Raising a lower bound with cutting planes, one fixed square at a time: 4 electrons in 4 orbitals of propiolactone with its O1–C2 bond stretched to 1.65 Å

Propiolactone (C₃H₄O₂, SMILES O=C1CCO1, with its heavy atoms numbered from the left), with its O1–C2 bond stretched from 1.19 to 1.65 Å. Bond lengths in Å: C2–C3 1.52. We keep 4 electrons in 4 localized RHF/6-31G orbitals, and freeze the other 34. Filled in the mean field: 1 = σ(C2–C3), 2 = p(O5). Empty: 3 = p(C2), 4 = σ*(C2–C3).

Let a_p and b_p remove an up and a down electron from orbital p, and E_pq = a_p†a_q + b_p†b_q. Then H = Σ h_pq E_pq + ½ Σ (pq|rs) (E_pq E_rs − δ_qr E_ps) is defined by these rounded integrals, with h_pq = h_qp and (pq|rs) = (qp|rs) = (rs|pq). Any others are set to zero. That can drop small repulsion integrals, apart from their mean field, which we add to h. With that and the rounding, this H is only a model of the active space. Energies are in millihartree.
h11 = −2164, h22 = −1922, h33 = −1482, h44 = −1201, h14 = −115, h23 = 21
(11|11) = 694, (11|22) = 317, (11|33) = 461, (11|44) = 626, (22|22) = 685, (22|33) = 399, (22|44) = 314, (33|33) = 536, (33|44) = 450, (44|44) = 614
(12|12) = 5, (13|13) = 33, (14|14) = 154, (23|23) = 79, (24|24) = 3, (34|34) = 27
(11|14) = 23, (11|23) = 58, (22|14) = 48, (22|23) = −125, (33|14) = 110, (33|23) = 50, (44|14) = 4, (44|23) = 54
(12|13) = 12, (12|24) = 3, (12|34) = 10, (13|24) = 9, (13|34) = 28, (14|23) = 24, (24|34) = 8

E₀ is the lowest energy of this finite-basis H for 4 electrons with total spin 0. ⟨H⟩ is linear in the moments γ_pq = ⟨E_pq⟩ and Γ(pq|rs) = ⟨E_pq E_rs⟩ − δ_qr γ_ps, the spin-free one- and two-electron reduced density matrices (RDMs). As H is real, we can take the state to be real, with γ_pq = γ_qp and Γ(pq|rs) = Γ(rs|pq) = Γ(qp|sr). Minimizing ⟨H⟩ over all values of the moments that meet a chosen set of necessary conditions is a semidefinite program, and gives a lower bound (the variational 2-RDM method, or bootstrap).

Our operators are the excitations E_pq, the triplet excitations M_pq = √6 b_p†a_q, the singlet pairs S_pq = b_q a_p + b_p a_q, the triplet pairs T_pq = √6 a_q a_p, the hole pairs S† and T†, and c_p = √2 a_p and c†. The square roots only clear fractions. Averaging a state over all directions of its spin leaves γ and Γ unchanged, so we always do so, for trial states too. Then γ and Γ determine the averages of our operators' products. Normal ordering gives
⟨M_pq†M_rs⟩ = 3δ_pr γ_qs − Γ(qp|rs) − 2Γ(qs|rp)
⟨S_pq†S_rs⟩ = Γ(pr|qs) + Γ(ps|qr)
For holes, add 2δ_pq w_rs + 2δ_rs w_pq − δ_ps w_rq − δ_rq w_ps to each Γ(pq|rs), where w = δ − γ.

The N-representability conditions that we impose are:
- Sum rules, two for the number of electrons and one for the total spin: Σ γ_pp = 4, Σ_r Γ(pq|rr) = 3γ_pq and Σ_r Γ(pr|rq) = 0.
- Box bounds: 0 ≤ γ_pp ≤ 2, 0 ≤ Γ(pp|qq) ≤ 4, and any other γ is within ±1 and Γ within ±2.
- ⟨A†A⟩ ≥ 0 for each single operator A above.
- The square O†O has ⟨O†O⟩ ≥ 0 for every real combination O of the operators in a chosen basis, so that their moment matrix ⟨A†B⟩ is positive semidefinite. It has a block for each type of operator, and the constant 1 counts as type E. Complete blocks give the P (S, T), Q (S†, T†) and G (E, M) conditions.

This H is small enough to diagonalize, so we do that first. To make a trial state, we take the main kets of the exact lowest state, and optimize and round their amplitudes. This trial state, which we don't normalize, gives an upper bound. In its kets, pq creates the singlet pair a_p†b_q† + a_q†b_p†, and pp creates a_p†b_p†.
ψ = 500|11 22⟩ − 41|22 44⟩ − 35|11 33⟩ + 13|11 23⟩ − 11|22 33⟩ − 9|14 23⟩ − 5|13 24⟩ + 3|33 44⟩ + 2|14 33⟩
Its energy is U ≈ −5555.170, and its correlation energy, counted from its first ket, is 20. The orbitals hold 1.98, 1.99, 0.01 and 0.01 electrons, each rounded separately. By the gap we mean U minus the lower bound, and by a gain or loss a rise or fall of the lower bound. We also solve with complete blocks beforehand, and use that bound and E₀ to judge our progress and decide when to stop.

We start with these operators in the basis:
Complete blocks: E, T, T†
The bound is then −5584.18.

Instead of enlarging the basis, we now add cutting planes: single conditions ⟨O†O⟩ ≥ 0, in which O has up to 3 terms with fixed coefficients. The most violated cut on a few operators is the lowest eigenvector of their moment matrix at the minimizer. We also try 1 − θ times that matrix plus θ times the trial state's, which favours an O that nearly annihilates ψ. The eigenvectors are scaled and rounded to integers.

If the square averages to −v at the minimizer and to s in ψ, then moving the minimizer a fraction v/(v + s) of the way to ψ satisfies the cut. So its gain has the ceiling gap × v/(v + s). At each step we search all the operators, in the basis or not, for small sets that give a violated cut, and shortlist up to ten by cheap estimates that use ψ. We make their cuts for θ = 0, 0.5, 0.8 and 0.95, and discard any that the minimizer satisfies. We try the rest by solving again, and keep the best. Those that we show or work through are picked afterwards: the winner, and a random sample that favours cuts from the same set. Choices are made before rounding, and ties or very near ties are broken arbitrarily. Gains, losses and computed bounds follow from the rounded gaps, so a very small gain or loss shows as zero. Moments, matrix entries, weights and other diagnostics are each rounded from unrounded values, so they can disagree in the last digits, or show as zero when small. Numbers are computed in floating point unless they are called proved. Proved bounds are rounded outwards, and the windows between them come from the printed numbers, as do percentages. By the minimizer we mean the optimal moments, taken near their analytic centre if they aren't unique.

Steps 1 to 9, showing only what we keep:
step | gap | θ | O | ⟨O†O⟩ | in ψ | ceiling | gain
1 | 29.01 | 0.95 | 11 M14 − M41 | −16 | 0.1 | 28.8 | 10.97
2 | 18.04 | 0.8 | 19 S33 + 2 S22 + S11 | −56 | 3.2 | 17.1 | 8.77
3 | 9.27 | 0.95 | 16 S22† − 8 S23† + S33† | −19 | <0.1 | 9.3 | 4.24
4 | 5.03 | 0.8 | 34 S11† + 3 S44† + S33† | −16 | 0.6 | 4.8 | 0.89
5 | 4.14 | 0.5 | 9 M14 + 5 M23 − M41 | −3.6 | 1.4 | 3.0 | 0.98
6 | 3.16 | 0.5 | 10 S44 + 4 S33 + S11 | −1.6 | 0.35 | 2.59 | 0.27
7 | 2.892 | 0.5 | 12 M14 + 8 M22 − M41 | −2.4 | 0.27 | 2.60 | 0.150
8 | 2.742 | 0 | 23 M23 − 2 M32 − M41 | −4.1 | 4.6 | 1.29 | 0.119
9 | 2.623 | 0.8 | 7 S23† − 3 S22† − S11† | −0.45 | 0.087 | 2.20 | 0.117

The dual solution is a certificate: it writes ⟨H⟩ as the bound plus nonnegative terms, such as weighted squares. A term's slack is its value in ψ, so the slacks add up to the gap and show where the bound, or ψ, falls short. In a tight certificate, an operator's square can therefore have a large weight only if the operator nearly annihilates ψ. A certificate's split into squares isn't unique, so squares that we quote in different places can come from different splits.

Step 10. The gap is 2.506. We try 16 cuts, and show 5.
Slack in each block or other part of the certificate, leaving out any that rounds to zero: single operators 0.42, E 0.99, cuts 0.96, T 0.07, T† 0.07.
Terms with most slack, taking at most one from each block: the square of E13 + 0.7 E34 + 0.51 E21 + 0.48 E24 + … with weight 44 has 0.43; the square of M14 + 0.56 M23 − 0.11 M41 with weight 20 has 0.35; the square of M23 − 0.09 M32 − 0.04 M41 with weight 37 has 0.32.
The minimizer has Γ(12|34) = −0.003 (−0.008 in ψ; coefficient 20 in ⟨H⟩, counting every term with this moment) and Γ(13|24) = −0.05 (0.00 in ψ; coefficient 18 in ⟨H⟩). For A = M23, B = M14 and C = M32,
⟨A†A⟩ = 3γ33 − 2Γ(22|33) − Γ(23|32) = 0.03435
⟨A†B⟩ = −2Γ(12|34) − Γ(14|32) = −0.0036, ⟨B†B⟩ = 3γ44 − 2Γ(11|44) − Γ(14|41) = 0.0417
⟨A†C⟩ = −3Γ(23|23) = 0.4416, ⟨B†C⟩ = −2Γ(13|24) − Γ(14|23) = 0.1583, ⟨C†C⟩ = 3γ22 − 2Γ(22|33) − Γ(23|32) = 5.95
In ψ, these entries are 0.0300; 0.0090, 0.041; 0.417, 0.06, 5.95.
θ | O | ⟨O†O⟩ | in ψ | ceiling | gain
0 | 12A + 4B − C | −0.65 | 1.3 | 0.84 | 0.081
0.5 | 13A + 2B − C | −0.38 | 0.57 | 1.00 | 0.030
0 | 6 M11 − M23 | −0.025 | 0.13 | 0.40 | 0.006
0.8 | 5 M22 + 2 M23 | −0.029 | 0.064 | 0.78 | 0.001
0.5 | 39 S33 + 3 S22 + S11 | −6.8 | 0.64 | 2.29 | 0.034
We keep the square of 12 M23 + 4 M14 − M32. To see why M23 and M32 go together, note that M23|11 33⟩ = −M32|11 22⟩. These kets have amplitudes −35 and 500 in ψ, so they cancel in M23 − 0.07 M32. Its square averages to 0.00078 in ψ, against 0.030 for M23 alone.

Step 11. The gap is 2.425. We try 13 cuts, and show 7.
The minimizer has Γ(33|33) = 0.0135 (0.0107 in ψ). For A = M33, B = M23 and C = M14,
⟨A†A⟩ = 3γ33 − 3Γ(33|33) = 0.0040
⟨A†B⟩ = −3Γ(23|33) = 0.0150, ⟨B†B⟩ = 3γ33 − 2Γ(22|33) − Γ(23|32) = 0.0378
⟨A†C⟩ = −2Γ(13|34) − Γ(14|33) = 0.007, ⟨B†C⟩ = −2Γ(12|34) − Γ(14|32) = 0.0015, ⟨C†C⟩ = 3γ44 − 2Γ(11|44) − Γ(14|41) = 0.046
In ψ, these entries are 0.00688; 0.01138, 0.030; 0.002, 0.009, 0.04.
θ | O | ⟨O†O⟩ | in ψ | ceiling | gain
0 | 6A − 2B − C | −0.10 | 0.15 | 0.97 | 0.010
0.5 | 5A − 2B | −0.049 | 0.064 | 1.05 | 0.010
0.95 | 2 M11 + M22 | −0.013 | 0.010 | 1.37 | 0.009
0 | 6 M11 − M23 | −0.030 | 0.13 | 0.45 | 0.011
0.95 | 2 M11 − M33 | −0.024 | 0.015 | 1.49 | 0.018
0.5 | 40 M33 − 17 M23 | −3.1 | 4.2 | 1.03 | 0.011
0.5 | 13 S22† − 11 S14† + S33† | −1.9 | 0.44 | 1.97 | 0.034
We keep the square of 13 S22† − 11 S14† + S33†. Note that S22†|11 33⟩ = S33†|11 22⟩. These kets have amplitudes −35 and 500 in ψ, so they cancel in S22† + 0.07 S33†. Its square averages to 0.00013 in ψ, against 0.020 for S22† alone.

Step 12. The gap is 2.391. We try 14 cuts, and show 5.
The minimizer has Γ(24|24) = −0.07 (0.00 in ψ; coefficient 3 in ⟨H⟩). For A = S22†, B = S33† and C = S44†,
⟨A†A⟩ = 4 − 4γ22 + 2Γ(22|22) = 0.0221
⟨A†B⟩ = 2Γ(23|23) = −0.295, ⟨B†B⟩ = 4 − 4γ33 + 2Γ(33|33) = 3.97
⟨A†C⟩ = 2Γ(24|24) = −0.140, ⟨B†C⟩ = 2Γ(34|34) = 0.00, ⟨C†C⟩ = 4 − 4γ44 + 2Γ(44|44) = 3.97
In ψ, these entries are 0.0196; −0.278, 3.97; −0.001, 0.01, 3.97.
θ | O | ⟨O†O⟩ | in ψ | ceiling | gain
0 | 25A + 2B + C | −2.8 | 4.3 | 0.94 | 0.011
0.5 | 40A + 3B + C | −6.9 | 4.3 | 1.47 | 0.021
0.8 | 2 M11 − M33 | −0.023 | 0.015 | 1.45 | 0.019
0 | 2 M11 + M44 | −0.0024 | 0.0077 | 0.57 | 0.012
0.5 | 12 M14 − 9 M33 − M41 | −0.51 | 0.35 | 1.42 | 0.016
We keep the square of 40 S22† + 3 S33† + S44†. Since S22† puts an electron into the nearly full p(O5), it nearly annihilates ψ, and its square averages to only 0.020 there.

Step 13. The gap is 2.370. We try 9 cuts, and show 5.
The minimizer has Γ(13|24) = −0.06 (0.00 in ψ; coefficient 18 in ⟨H⟩) and Γ(23|23) = −0.146 (−0.139 in ψ; coefficient 79 in ⟨H⟩). For A = M23, B = M32 and C = M41,
⟨A†A⟩ = 3γ33 − 2Γ(22|33) − Γ(23|32) = 0.0357
⟨A†B⟩ = −3Γ(23|23) = 0.439, ⟨B†B⟩ = 3γ22 − 2Γ(22|33) − Γ(23|32) = 5.95
⟨A†C⟩ = −2Γ(13|24) − Γ(14|23) = 0.180, ⟨B†C⟩ = −2Γ(12|34) − Γ(14|32) = 0.00, ⟨C†C⟩ = 3γ11 − 2Γ(11|44) − Γ(14|41) = 5.95
In ψ, these entries are 0.02997; 0.417, 5.95; 0.059, 0.01, 5.95.
θ | O | ⟨O†O⟩ | in ψ | ceiling | gain
0 | 40A − 3B − C | −3.1 | 2.7 | 1.27 | 0.037
0.95 | 2 M11 + M22 | −0.010 | 0.010 | 1.19 | 0.007
0.8 | 2 M11 − M33 | −0.018 | 0.015 | 1.29 | 0.014
0.5 | 3 M11 + 2 M44 | −0.0050 | 0.017 | 0.54 | 0.012
0 | 40 M33 − 19 M23 + M41 | −2.3 | 8.4 | 0.51 | 0.004
We keep the square of 40 M23 − 3 M32 − M41. Since M23 puts an electron into the nearly full p(O5), it nearly annihilates ψ, and its square averages to only 0.030 there.

Step 14. The gap is 2.333. We try 10 cuts, and show 6.
The minimizer has Γ(33|33) = 0.016 (0.011 in ψ). For A = M33, B = M23 and C = M14,
⟨A†A⟩ = 3γ33 − 3Γ(33|33) = 0.0013
⟨A†B⟩ = −3Γ(23|33) = 0.0168, ⟨B†B⟩ = 3γ33 − 2Γ(22|33) − Γ(23|32) = 0.045
⟨A†C⟩ = −2Γ(13|34) − Γ(14|33) = 0.0084, ⟨B†C⟩ = −2Γ(12|34) − Γ(14|32) = 0.000, ⟨C†C⟩ = 3γ44 − 2Γ(11|44) − Γ(14|41) = 0.046
In ψ, these entries are 0.00688; 0.01138, 0.030; 0.0015, 0.009, 0.04.
θ | O | ⟨O†O⟩ | in ψ | ceiling | gain
0 | 5A − 2B − C | −0.16 | 0.13 | 1.29 | 0.072
0.5 | 8A − 3B − C | −0.41 | 0.23 | 1.49 | 0.078
0.8 | 3A − B | −0.044 | 0.024 | 1.51 | 0.056
0.95 | 5A − 2B | −0.12 | 0.064 | 1.52 | 0.065
0.8 | 32 M33 − M32 | −3.7 | 3.2 | 1.25 | 0.015
0.5 | 5 S23† − 2 S22† | −0.022 | 0.027 | 1.05 | 0.018
We keep the square of 8 M33 − 3 M23 − M14.

Step 15. The gap is 2.255. We try 14 cuts, and show 5.
The minimizer has Γ(22|23) = 0.057 (0.051 in ψ; coefficient −250 in ⟨H⟩) and γ33 = 0.0159 (0.0130 in ψ). For A = S23† and B = S22†,
⟨A†A⟩ = 2 − γ22 − γ33 + Γ(22|33) + Γ(23|32) = 0.00446
⟨A†B⟩ = −2γ23 + 2Γ(22|23) = 0.0124, ⟨B†B⟩ = 4 − 4γ22 + 2Γ(22|22) = 0.0274
In ψ, these entries are 0.0040; 0.00759, 0.0196.
θ | O | ⟨O†O⟩ | in ψ | ceiling | gain
0 | 5A − 2B | −0.027 | 0.027 | 1.13 | 0.029
0 | 6 M11 − M23 | −0.036 | 0.13 | 0.49 | 0.015
0.8 | 3 M11 + 2 M44 | −0.0045 | 0.017 | 0.47 | 0.001
0.5 | 40 S44 + 3 S11 + S22 | −4.8 | 4.3 | 1.19 | 0.025
0 | 13 S14 + 12 S33 + S22 | −1.0 | 0.62 | 1.39 | 0.014
We keep the square of 5 S23† − 2 S22†.

Step 16. The gap is 2.226. We try 12 cuts, and show 5.
The minimizer has Γ(13|24) = −0.04 (0.00 in ψ; coefficient 18 in ⟨H⟩) and Γ(12|34) = −0.0054 (−0.0084 in ψ; coefficient 20 in ⟨H⟩). For A = M14, B = M23 and C = M41,
⟨A†A⟩ = 3γ44 − 2Γ(11|44) − Γ(14|41) = 0.04257
⟨A†B⟩ = −2Γ(12|34) − Γ(14|32) = −0.00057, ⟨B†B⟩ = 3γ33 − 2Γ(22|33) − Γ(23|32) = 0.0392
⟨A†C⟩ = −3Γ(14|14) = 0.4867, ⟨B†C⟩ = −2Γ(13|24) − Γ(14|23) = 0.1566, ⟨C†C⟩ = 3γ11 − 2Γ(11|44) − Γ(14|41) = 5.95
In ψ, these entries are 0.0406; 0.0090, 0.030; 0.4875, 0.0595, 5.95.
θ | O | ⟨O†O⟩ | in ψ | ceiling | gain
0 | 11A + 4B − C | −0.28 | 0.93 | 0.52 | 0.026
0.5 | 12A + 2B − C | −0.10 | 0.41 | 0.44 | 0.001
0.8 | 3 M11 + 2 M44 | −0.0047 | 0.017 | 0.48 | 0.001
0 | 11 S44 + 6 S14 + S11 | −0.39 | 0.061 | 1.92 | 0.016
0.5 | 40 S44 + 3 S11 | −1.9 | 0.36 | 1.87 | 0.004
We keep the square of 11 M14 + 4 M23 − M41. Note that M14|22 44⟩ = −M41|11 22⟩. These kets have amplitudes −41 and 500 in ψ, so they cancel in M14 − 0.082 M41. Its square averages to 0.00065 in ψ, against 0.041 for M14 alone.

Step 17. The gap is 2.200. We try 10 cuts, and show 5.
The minimizer has Γ(13|13) = −0.08 (−0.04 in ψ; coefficient 33 in ⟨H⟩) and Γ(23|23) = −0.153 (−0.139 in ψ; coefficient 79 in ⟨H⟩). For A = S33, B = S22 and C = S11,
⟨A†A⟩ = 2Γ(33|33) = 0.02684
⟨A†B⟩ = 2Γ(23|23) = −0.3053, ⟨B†B⟩ = 2Γ(22|22) = 3.96
⟨A†C⟩ = 2Γ(13|13) = −0.163, ⟨B†C⟩ = 2Γ(12|12) = 0.005, ⟨C†C⟩ = 2Γ(11|11) = 3.97
In ψ, these entries are 0.021496; −0.27794, 3.971; −0.0867, 0.006, 3.967.
θ | O | ⟨O†O⟩ | in ψ | ceiling | gain
0 | 24A + 2B + C | −1.8 | 1.4 | 1.24 | 0.063
0.5 | 28A + 2B + C | −2.4 | 0.74 | 1.68 | 0.058
0.8 | 40A + 3B + C | −3.7 | 0.49 | 1.94 | 0.057
0.5 | 9 M11 − M23 | −0.026 | 0.27 | 0.193 | 0.004
0.5 | 2 M11 + M44 | −0.00027 | 0.0077 | 0.075 | 0.000
We keep the square of 24 S33 + 2 S22 + S11. Note that S33|11 33⟩ = S22|11 22⟩. These kets have amplitudes −35 and 500 in ψ, so they cancel in S33 + 0.07 S22. Its square averages to 0.0020 in ψ, against 0.021 for S33 alone.

Step 18. The gap is 2.137. We try 15 cuts, and show 7.
The minimizer has Γ(24|24) = −0.04 (0.00 in ψ; coefficient 3 in ⟨H⟩) and Γ(44|44) = 0.0127 (0.0133 in ψ). For A = S44, B = S11 and C = S22,
⟨A†A⟩ = 2Γ(44|44) = 0.02547
⟨A†B⟩ = 2Γ(14|14) = −0.3282, ⟨B†B⟩ = 2Γ(11|11) = 3.97
⟨A†C⟩ = 2Γ(24|24) = −0.079, ⟨B†C⟩ = 2Γ(12|12) = 0.00, ⟨C†C⟩ = 2Γ(22|22) = 3.96
In ψ, these entries are 0.026653; −0.32497, 3.967; −0.001, 0.01, 3.97.
θ | O | ⟨O†O⟩ | in ψ | ceiling | gain
0 | 40A + 3B + C | −4.6 | 4.3 | 1.10 | 0.039
0.5 | 40A + 3B | −2.3 | 0.36 | 1.85 | 0.019
0.95 | 37A + 3B | −2.3 | 0.05 | 2.09 | 0.024
0 | 2 M11 + M22 | −0.016 | 0.010 | 1.32 | 0.013
0.5 | 2 M11 + M44 | −0.0037 | 0.0077 | 0.69 | 0.011
0 | 35 M14 − 3 M41 − M32 | −2.6 | 2.7 | 1.05 | 0.045
0.95 | 12 S44 + 3 S14 + S11 | −0.40 | 0.003 | 2.12 | 0.038
We keep the square of 35 M14 − 3 M41 − M32.

Step 19. The gap is 2.092. We try 9 cuts, and show 6.
The minimizer has Γ(13|43) = −0.0029 (0.0000 in ψ; coefficient 56 in ⟨H⟩). For A = S14, B = S33 and C = S22,
⟨A†A⟩ = Γ(11|44) + Γ(14|41) = 0.0011
⟨A†B⟩ = 2Γ(13|43) = −0.00584, ⟨B†B⟩ = 2Γ(33|33) = 0.0219
⟨A†C⟩ = 2Γ(12|42) = 0.002, ⟨B†C⟩ = 2Γ(23|23) = −0.278, ⟨C†C⟩ = 2Γ(22|22) = 3.97
In ψ, these entries are 0.0014; 0, 0.0215; −0.0003, −0.278, 3.97.
θ | O | ⟨O†O⟩ | in ψ | ceiling | gain
0 | 15A + 13B + C | −1.5 | 0.68 | 1.44 | 0.024
0.8 | 18A + 13B + C | −1.9 | 0.82 | 1.46 | 0.025
0.95 | 31A + 12B + C | −2.7 | 1.7 | 1.28 | 0.022
0.95 | 2 M11 + M22 | −0.011 | 0.010 | 1.10 | 0.008
0.5 | 2 M11 + M44 | −0.0019 | 0.0077 | 0.41 | 0.003
0 | 40 S44 + 3 S11 + S22 | −1.6 | 4.3 | 0.57 | 0.015
We keep the square of 18 S14 + 13 S33 + S22.

Step 20. The gap is 2.067. We try 9 cuts, and show 6.
The minimizer has Γ(13|13) = −0.066 (−0.043 in ψ; coefficient 33 in ⟨H⟩). For A = S33, B = S22 and C = S11,
⟨A†A⟩ = 2Γ(33|33) = 0.02166
⟨A†B⟩ = 2Γ(23|23) = −0.2708, ⟨B†B⟩ = 2Γ(22|22) = 3.97
⟨A†C⟩ = 2Γ(13|13) = −0.132, ⟨B†C⟩ = 2Γ(12|12) = 0.002, ⟨C†C⟩ = 2Γ(11|11) = 3.97
In ψ, these entries are 0.021496; −0.27794, 3.971; −0.0867, 0.006, 3.967.
θ | O | ⟨O†O⟩ | in ψ | ceiling | gain
0 | 28A + 2B + C | −0.88 | 0.74 | 1.12 | 0.048
0.5 | 40A + 3B + C | −1.2 | 0.49 | 1.47 | 0.011
0 | 3 M11 + M22 | −0.012 | 0.021 | 0.75 | 0.006
0.5 | 2 M11 − M33 | −0.014 | 0.015 | 1.00 | 0.011
0.5 | 2 M11 + M44 | −0.0020 | 0.0077 | 0.43 | 0.003
0 | 40 S44 + 3 S11 + S22 | −1.4 | 4.3 | 0.51 | 0.010
We keep the square of 28 S33 + 2 S22 + S11.

Steps 21 and 22, showing only what we keep:
step | gap | θ | O | ⟨O†O⟩ | in ψ | ceiling | gain
21 | 2.019 | 0 | 24 S11† + 2 S44† + S33† | −0.32 | 1.0 | 0.49 | 0.022
22 | 1.997 | 0 | 2 M11 − M33 | −0.022 | 0.015 | 1.19 | 0.016

With 22 cuts, the bound is −5557.151 and the gap is 1.981. We stop here to keep the program small. These are the cuts' weights in the final certificate, and what each is now worth:
step | gain when added | weight now | loss if removed now
1 | 10.97 | 0 | 0.000
2 | 8.77 | 0 | 0.000
3 | 4.24 | 0.19 | 0.281
4 | 0.89 | 0.004 | 0.000
5 | 0.98 | 0 | 0.000
6 | 0.27 | 0.15 | 0.207
7 | 0.150 | 0 | 0.000
8 | 0.119 | 0 | 0.000
9 | 0.117 | 0.26 | 0.009
10 | 0.081 | 0 | 0.000
11 | 0.034 | 0.019 | 0.041
12 | 0.021 | 0.013 | 0.104
13 | 0.037 | 0.028 | 0.081
14 | 0.078 | 1.3 | 0.249
15 | 0.029 | 0.48 | 0.002
16 | 0.026 | 0.045 | 0.005
17 | 0.063 | 0 | 0.000
18 | 0.045 | 0.062 | 0.128
19 | 0.025 | 0.028 | 0.034
20 | 0.048 | 0.12 | 0.075
21 | 0.022 | 0.13 | 0.025
22 | 0.016 | 0.93 | 0.016
Putting the cuts' terms into the basis instead (18 more operators), so that the solver can choose the coefficients, leaves a gap of 0.900.

Completing every block, which gives all of P, Q and G, would leave a gap of 0.830. Adding the T1 and T2 conditions as well, ⟨O†O + OO†⟩ ≥ 0 for every cubic O, would leave 0.050.

The sum-of-squares certificate for the conditions that we chose, rounded to rational numbers and verified in exact arithmetic, proves E₀ ≥ −5557.151.

With the trial state, we have proved −5557.151 ≤ E₀ ≤ −5555.169, a window of 1.982, or 10% of ψ's correlation energy. Our earlier diagonalization gave E₀ ≈ −5555.220, so the lower bound is off by 1.931 and the upper by 0.051.